Ground-state bootstrap of a ring of quartic oscillators with one diagonal

On the whole of ℝ⁴, with ħ = 1, H = ½(p_x² + p_y² + p_z² + p_w²) + V and
  V = (x² + y² + z² + w²) + 0.5(x⁴ + y⁴ + z⁴ + w⁴) + (x²w² + x²y² + x²z² + y²z² + z²w²).
Bound the ground energy E₀ on both sides.

Bounds, including derived ones, are rounded outwards (lower ones down, upper ones up). Widths, growth factors and percentages come from the printed numbers, and keep two significant digits.

Expanded, V = 0.5x⁴ + x²y² + x²z² + x²w² + 0.5y⁴ + y²z² + 0.5z⁴ + z²w² + 0.5w⁴ + x² + y² + z² + w². The ground state is invariant under w → −w, z → −z, y → −y, x → −x, (y, w) → (w, y) and (x, z) → (z, x). The partial derivatives of V are
  V_x = 2x³ + 2xy² + 2xz² + 2xw² + 2x
  V_y = 2x²y + 2y³ + 2yz² + 2y
  V_z = 2x²z + 2y²z + 2z³ + 2zw² + 2z
  V_w = 2x²w + 2z²w + 2w³ + 2w
Stationarity, ⟨[H, O]⟩ = 0, gives
  O = xp_x: ⟨p_x²⟩ = 2⟨x⁴⟩ + 2⟨x²y²⟩ + 2⟨x²z²⟩ + 2⟨x²w²⟩ + 2⟨x²⟩
  O = yp_y: ⟨p_y²⟩ = 2⟨x²y²⟩ + 2⟨y⁴⟩ + 2⟨y²z²⟩ + 2⟨y²⟩
So E₀ = ⟨ε⟩, with ε = 1.5x⁴ + 3x²y² + 3x²z² + 3x²w² + 1.5y⁴ + 3y²z² + 1.5z⁴ + 3z²w² + 1.5w⁴ + 2x² + 2y² + 2z² + 2w².

Every state has ⟨O†O⟩ ≥ 0, and the ground state also has ⟨O†[H, O]⟩ ≥ 0, as O cannot lower its energy. For O = ∂_x + W, with a polynomial W, these are ⟨P⟩ ≥ 0 and ⟨N⟩ ≥ 0, where
  P = xV_x + W² − W_x, N = ½V_xx − 2WV_x + 0.5|∇W|², and likewise in the other variables.

From below:
  O = ∂_x + 2x: P₁ = 2x⁴ + 2x²y² + 2x²z² + 2x²w² + 6x² − 2
  O = ∂_y + 1.8y: P₂ = 2x²y² + 2y⁴ + 2y²z² + 5.24y² − 1.8
  O = ∂_z + 2z: P₃ = 2x²z² + 2y²z² + 2z⁴ + 2z²w² + 6z² − 2
  O = ∂_w + 1.8w: P₄ = 2x²w² + 2z²w² + 2w⁴ + 5.24w² − 1.8
  ε − 0.5P₁ − 0.5P₂ − 0.5P₃ − 0.5P₄ = 0.5x⁴ + x²y² + x²z² + x²w² + 0.5y⁴ + y²z² + 0.5z⁴ + z²w² + 0.5w⁴ − x² − 0.62y² − z² − 0.62w² + 3.8
This equals 3.29 + 0.4x²y² + 0.4y²z² + 0.4x²w² + 0.4z²w² + vᵀGv, where the positive pivots of G's Gaussian elimination show that it is a sum of squares:
  v = (w², y², x² + z², 1), G = [0.5, 0, 0.3, −0.31; 0, 0.5, 0.3, −0.31; 0.3, 0.3, 0.5, −0.5; −0.31, −0.31, −0.5, 0.51], pivots ≈ 0.50, 0.50, 0.14, 0.0086
Hence E₀ ≥ 3.29.

From above:
  O = ∂_x + 2.4x: N₅ = −9.6x⁴ − 9.6x²y² − 9.6x²z² − 9.6x²w² − 6.6x² + y² + z² + w² + 3.88
  O = ∂_y + 2.3y: N₆ = −9.2x²y² − 9.2y⁴ − 9.2y²z² + x² − 6.2y² + z² + 3.645
  O = ∂_z + 2.4z: N₇ = −9.6x²z² − 9.6y²z² − 9.6z⁴ − 9.6z²w² + x² + y² − 6.6z² + w² + 3.88
  O = ∂_w + 2.3w: N₈ = −9.2x²w² − 9.2z²w² − 9.2w⁴ + x² + z² − 6.2w² + 3.645
  −ε − 0.22N₅ − 0.24N₆ − 0.22N₇ − 0.24N₈ = 0.612x⁴ + 1.32x²y² + 1.224x²z² + 1.32x²w² + 0.708y⁴ + 1.32y²z² + 0.612z⁴ + 1.32z²w² + 0.708w⁴ − 1.248x² − 0.952y² − 1.248z² − 0.952w² − 3.4568
This equals −4.11 + 0.4x²y² + 0.4y²z² + 0.4x²w² + 0.4z²w² + vᵀGv:
  v = (w², y², x² + z², 1), G = [0.708, 0, 0.46, −0.476; 0, 0.708, 0.46, −0.476; 0.46, 0.46, 0.612, −0.624; −0.476, −0.476, −0.624, 0.6532], pivots ≈ 0.71, 0.71, 0.014, 0.011
Hence E₀ ≤ 4.11.

Give weight 1 to x, y, z and w and weight 2 to each momentum. Both conditions, for all O up to a total weight, and stationarity, for products of two such O, form a semidefinite program in the moments. Its least and greatest ⟨H⟩ bound E₀, and its duals are checked exactly. The width between the bounds is relative to the zero-point energy, E₀ − min V ≈ 3.66.

constraints | free moments | lower | upper | width | seconds
⟨V⟩ with position moments only | 7 | 0 | none | — | 0.03
weight 2, without ⟨O†[H, O]⟩ ≥ 0 | 7 | 3.35 | none | — | 0.07
weight 2 (19 operators) | 7 | 3.35 | 4.10 | 0.20 | 0.08
weight 3 (55 operators) | 18 | 3.66021 | 3.681 | 0.0057 | 0.4
weight 4 (140 operators) | 39 | 3.6611222 | 3.66124 | 3.2×10⁻⁵ | 1
weight 5 (316 operators) | 79 | 3.66112470 | 3.66112474 | 1.1×10⁻⁸ | 5

Trial states give E₀ ≤ 3.6666 (Hartree product) and E₀ ≤ 3.66112472 (15 oscillator states a variable). The bootstrap's upper bound passes the first at weight 4.

With constraints left out at weight 4, each bound's distance from the opposite end of the best interval, [3.66112470, 3.66112472], grows by the factor in brackets:

restriction | lower | upper
no product of two momenta | 3.661100 (×9.8) | 3.66125 (×1.1)
no O above weight 2 mixes variables | 3.582 (×31000) | 3.79 (×1100)
no O above weight 2 mixes three variables | 3.6611219 (×1.1) | 3.66127 (×1.3)
⟨O†O⟩ only without momenta | 3.42 (×96000) | 3.678 (×150)
⟨O†O⟩ only to weight 3 | 3.66038 (×300) | 3.6639 (×24)

The same constraints bound other means. The further columns are uncertified.

mean of | certified at weight 4 | a loose optimum at weight 2, without ⟨O†[H, O]⟩ ≥ 0 | Hartree product state
x² | [0.23085, 0.23092] | 0.2563 | 0.23
y² | [0.24220, 0.24227] | 0.28 | 0.24
x²y² | [0.05374, 0.05380] | 0 within 10⁻⁴ | 0.055
y²w² | [0.05879, 0.05887] | 0.18 | 0.058
x⁴ | [0.15421, 0.15431] | 0.1736 | 0.15
p_x² | [1.08813, 1.08824] | 0.98 | 1.09

The loose optimum has ⟨x⁴⟩/⟨x²⟩² = 2.64, while the true ratio is in [2.891, 2.896]. The variance of x is at least 0.23, so the dipole sum rule makes its polarizability at least 4 × 0.23² ≥ 0.211. A Gaussian with variances 0.23, 0.24, 0.23 and 0.24 gives E₀ ≤ 3.6739, above the best upper bound by 0.35% of the zero-point energy.